The second [3,1]S° level of four electrons on a many-valley donor of charge 5, from its neighbours in Z

In an isotropic effective-mass model, four electrons with spin and valley labels are bound to a fixed charge Z = 5. In the continuum and in effective hartree, H = Σᵢ(pᵢ²/2 − 5/rᵢ) + Σᵢ<ⱼ 1/rᵢⱼ. The sector [3,1]S° has an orbital function of Young symmetry [3,1] (three electrons can share an orbital, but not four), L = 0 and odd parity, with multiplets at E₁ ≤ E₂ ≤ …. Separate calculations give lower bounds on Y = E₁ + E₂ for two other values of the attracting charge Z, and for each two orthonormal trial states whose sums have kinetic energy at most T, ⟨Σ1/rᵢ⟩ at least A and repulsion at most B:
Z | Y ≥ | T | A | B
4 | −19.7543 | 19.7358 | 10.9080 | 4.1608
6 | −47.9224 | 47.9030 | 17.2576 | 7.7401
For Z = 5 it's also known that −16.2241 ≤ E₁ ≤ −16.1736.
What do these prove about E₂ at Z = 5, with no new integrals?

Bounds are rounded outwards (lower ones down, upper ones up), with square roots rounded up and Y/Z² down. Gaps come from the printed bounds.

E₂ isn't a minimum over states, but by Ky Fan's principle Y is a minimum over orthonormal pairs (in one component of each multiplet), so each row gives an upper bound T − 5A + B. Shrinking all lengths by s makes that s²T − s(5A − B), whose least value is −(5A − B)²/(4T).
From Z = 4: 5A − B = 50.3792, so Y ≤ −30.6434 as it stands, and Y ≤ −32.1505 at s ≈ 1.2763.
From Z = 6: 5A − B = 78.5479, so Y ≤ −30.6449 as it stands, and Y ≤ −32.1993 at s ≈ 0.8199.

Without repulsion the sector begins with 1s2p²3p at −20.1389; 1s2p²4p at −19.5313, so Y ≥ −(457/288)Z² ≥ −39.6702. Gaps below are measured from −32.1993, relative to the 7.4709 between these two.

1. In lengths 1/Z, H/Z² has a unit attracting charge and a positive repulsion of strength 1/Z. So Y/Z² can only rise as Z falls, and Y ≥ (5/6)² × (−47.9224) ≥ −33.2795, a gap of 14%.
2. A minimum of linear functions of Z is concave, and lies above its chords. As 5 = (1/2)·4 + (1/2)·6, Y ≥ (1/2)(−19.7543) + (1/2)(−47.9224) ≥ −33.8384, a gap of 22%. Even −(457/288)Z² alone would lose (457/288) × 1 × 1 = 1.59 to this chord, against the 1.64 lost here.
3. Likewise Y/Z² is concave in 1/Z. As 1/5 = (2/5)/4 + (3/5)/6, Y ≥ 25[(2/5)(−1.2346438) + (3/5)(−1.3311778)] ≥ −32.3142, a gap of 1.5%.
4. By the dilation above, √(−Y) is a maximum of the linear functions (ZA − B)/(2√T), so it's convex in Z. Then √(−Y) ≤ (1/2) × 4.444581 + (1/2) × 6.922601, and Y ≥ −32.3033, a gap of 1.4%.
5. Its slope never exceeds the limit √(457/288), so Z = 4 alone gives √(−Y) ≤ 4.444581 + 1 × 1.259685, and Y ≥ −32.5387, a gap of 4.5%.

Thus −32.3033 ≤ Y ≤ −32.1993, by step 4. Subtracting the opposite bounds on E₁ gives −16.1297 ≤ E₂ ≤ −15.9752, and E₂ − E₁ ≥ 0.0439. Uncertified, an interpolation of separate variational energies at Z = 4, 6, 10 and 18 gives Y ≈ −32.2321, and step 4 with those energies as inputs gives −32.2833. So of the gap of 0.1040, about 0.0328 is in the borrowed trial states, 0.0512 in the chord and 0.0200 in the given lower bounds.